Blume–Capel model on the square-hexagon-dodecagon lattice, with J₁, J₁′, J₂ and D

The infinite square-hexagon-dodecagon lattice has sites (1,−4), (3,−4), (4,−3), (4,−1), (−4,1), (3,1), (4,2), (−4,3), (1,3), (−3,4), (−1,4), (2,4), repeated with periods (5,5) and (−5,10), with metric R² = x² + xy + y². Each site has a spin S = 0 or ±1, and H = Σ J SᵢSⱼ + Σ D Sᵢ², counting each pair once, with couplings labelled by symmetry class.

class | R² | example | pairs per site
1 | 3 | (3,1) to (4,2) | 1/2
1′ | 3 | (4,−1) to (3,1) | 1/2
2 | 4 | (3,1) to (1,3) | 1/2

Bound the ground-state energy per site, E₀, for (J₁, J₁′, J₂, D) = (−3, 3, −1, 2), (−3, 3, 2, 2) and (4, −1, 3, 1).

With spatial averages Q = ⟨S²⟩ and C = ⟨SᵢSⱼ⟩, the energy per site is E = (1/2)J₁C₁ + (1/2)J₁′C₁′ + (1/2)J₂C₂ + DQ. An inequality that holds in every state of a small cluster can be averaged over all the cluster's symmetry images. That makes it a linear constraint on these moments in any configuration, periodic or not. Below, a, b, c, … are the values on a cluster's sites, in order, and brackets give the classes of their pairs. Each step adds a constraint that the last optimum violates, and minimizes E again. The steps were picked from a wider search, with the final certificate known.

For (−3, 3, −1, 2), E = 2Q − (3/2)C₁ + (3/2)C₁′ − (1/2)C₂. Term by term, E ≥ −7/2 at the moments (Q, C₁, C₁′, C₂) = (0, 1, −1, 1).
On the pair a (3,1), b (4,2) [in class 1], the integer N = a−b has ⟨N⟩ = 0 and ⟨N²⟩ = 2Q − 2C₁, so N(N−1) ≥ 0 gives L₁ = Q − C₁ ≥ 0. It was −1 at the last optimum; now linear programming gives E ≥ −2 at (0, 0, −1, 1).
On (3,1), (1,3) [in class 2], (a−b)(a−b−1) ≥ 0 gives L₂ = Q − C₂ ≥ 0. It was −1; now E ≥ −3/2 at (0, 0, −1, 0).
On the 5-site cluster a (4,−1), b (7,−1), c (3,1), d (6,1), e (4,2), add these lines, whose means follow the arrows:
  3e² + 2(c² + d²) + b² → 8Q
  −2bd − 4ce → −6C₁
  3de + ac → 4C₁′
  ab − cd → 0, in a further class 4, with R² = 9
Over 3⁵ states the least sum is 0, so L₃ = 4Q − 3C₁ + 2C₁′ ≥ 0. It was −2; now E ≥ −1 at (1, 2/3, −1, 1).
On the sites of L₃, add:
  2(d² + e²) + a² + c² → 6Q
  −bd − 2ce → −3C₁
  4de + 2ac → 6C₁′
  ab − cd → 0, in class 4
Over 3⁵ states the least sum is −1, so L₄ = 1 + 6Q − 3C₁ + 6C₁′ ≥ 0. It was −1; now E ≥ −7/8 at (1, 5/6, −3/4, 1).
On the sites of L₃, add:
  −bd − 2ce → −3C₁
  2de + ac → 3C₁′
  ab − cd → 0, in class 4
Over 3⁵ states the least sum is −4, so L₅ = 4 − 3C₁ + 3C₁′ ≥ 0. It was −3/4; now E ≥ −3/4 at (5/6, 2/3, −2/3, 5/6).
The certificate is E + 3/4 = (1/2)L₂ + (1/4)L₃ + (1/12)L₄ + (1/6)L₅, in which no term is negative. From above, a search of periodic cells suggests S = 0 at (2,−11), (3,1), (−11,2), (1,3); S = +1 at (2,−6), (4,−6), (6,1), (8,1), (−6,2), (−6,4), (1,6), (1,8); otherwise S = −1, with periods (5,5), (15,−15) (24-site cell). Per cell SᵢSⱼ sums to 8 over 12, −8 over 12 and 10 over 12 pairs, which matches the optimum, so E₀ = −3/4.
Relative to the ordering energy (a uniformly random configuration’s energy minus this one’s), 4/3 + 3/4 = 25/12, the gap went 132%, 60%, 36%, 12%, 6.0%, 0, and dropping one constraint reopens it to 4.0% (L₂), 4.0% (L₃), 6.0% (L₄) or 6.0% (L₅). For general couplings the multipliers are −J₂/2 on L₂, (J₂ + 2D − 2J₁ − 2J₁′)/12 on L₃, (4J₁ + 4J₁′ + J₂ + 2D)/36 on L₄ and (J₁′ − 2J₁ − 2J₂ − 4D)/18 on L₅. Varying J₁′ alone, the proof holds for 9/4 ≤ J₁′ ≤ 9/2.

For (−3, 3, 2, 2), E = 2Q − (3/2)C₁ + (3/2)C₁′ + C₂. With L₁ to L₅, E ≥ −4/3 at (5/6, 2/3, −2/3, −1).
On the sites of L₂, a² + b² + 2ab ≥ 0 in all 3² states, so L₆ = Q + C₂ ≥ 0. It was −1/6; now E ≥ −7/6 at (5/6, 2/3, −2/3, −5/6).
The certificate is E + 7/6 = (1/6)L₃ + (1/18)L₄ + (5/18)L₅ + L₆. Take S = 0 at (2,−11), (−11,2), (4,2), (2,4); S = −1 at (1,−7), (4,−6), (4,−1), (−12,1), (8,1), (−6,2), (1,3), (−3,4), (1,6), (1,11); otherwise S = +1, with periods (5,5), (15,−15) (24-site cell). Per cell SᵢSⱼ sums to 8 over 12, −8 over 12 and −10 over 12 pairs, which matches the optimum, so E₀ = −7/6.
Relative to the ordering energy, 4/3 + 7/6 = 5/2, the gap went 6.7%, 0, and dropping one constraint reopens it to 2.2% (L₃), 3.3% (L₄), 8.3% (L₅) or 6.7% (L₆). For general couplings the multipliers are (2D − 2J₁ − 2J₁′ − J₂)/12 on L₃, (4J₁ + 4J₁′ − J₂ + 2D)/36 on L₄, (J₁′ + 2J₂ − 2J₁ − 4D)/18 on L₅ and J₂/2 on L₆. Varying J₁′ alone, the proof holds for 5/2 ≤ J₁′ ≤ 4.

For (4, −1, 3, 1), E = Q + 2C₁ − (1/2)C₁′ + (3/2)C₂. With L₁ to L₆, E ≥ −3 at (1, −1, 1, −1).
On the sites of L₃, add:
  2ce + bd → 3C₁
  −ac − 2de → −3C₁′
  ab − cd → 0, in class 4
Over 3⁵ states the least sum is −4, so L₇ = 4 + 3C₁ − 3C₁′ ≥ 0. It was −2; now E ≥ −8/3 at (1, −1, 1/3, −1).
The certificate is E + 8/3 = L₆ + (1/6)L₇ + (3/2)(1 + C₁) + (1/2)(1 + C₂). Take S = −1 at (4,−3), (3,1), (8,1), (−3,4), (2,4), (1,8); otherwise S = +1, with periods (5,5), (−5,10) (12-site cell). Per cell SᵢSⱼ sums to −6 over 6, 2 over 6 and −6 over 6 pairs, which matches the optimum, so E₀ = −8/3.
Relative to the ordering energy, 2/3 + 8/3 = 10/3, the gap went 10%, 0, and dropping one constraint reopens it to 30% (L₆) or 10% (L₇). As Q = 1 + L₆ − (1 + C₂), and Q ≤ 1 always, any configuration within ε of E₀ has 1 − 2ε ≤ Q ≤ 1.

The searches whose results were kept took 0.1 s.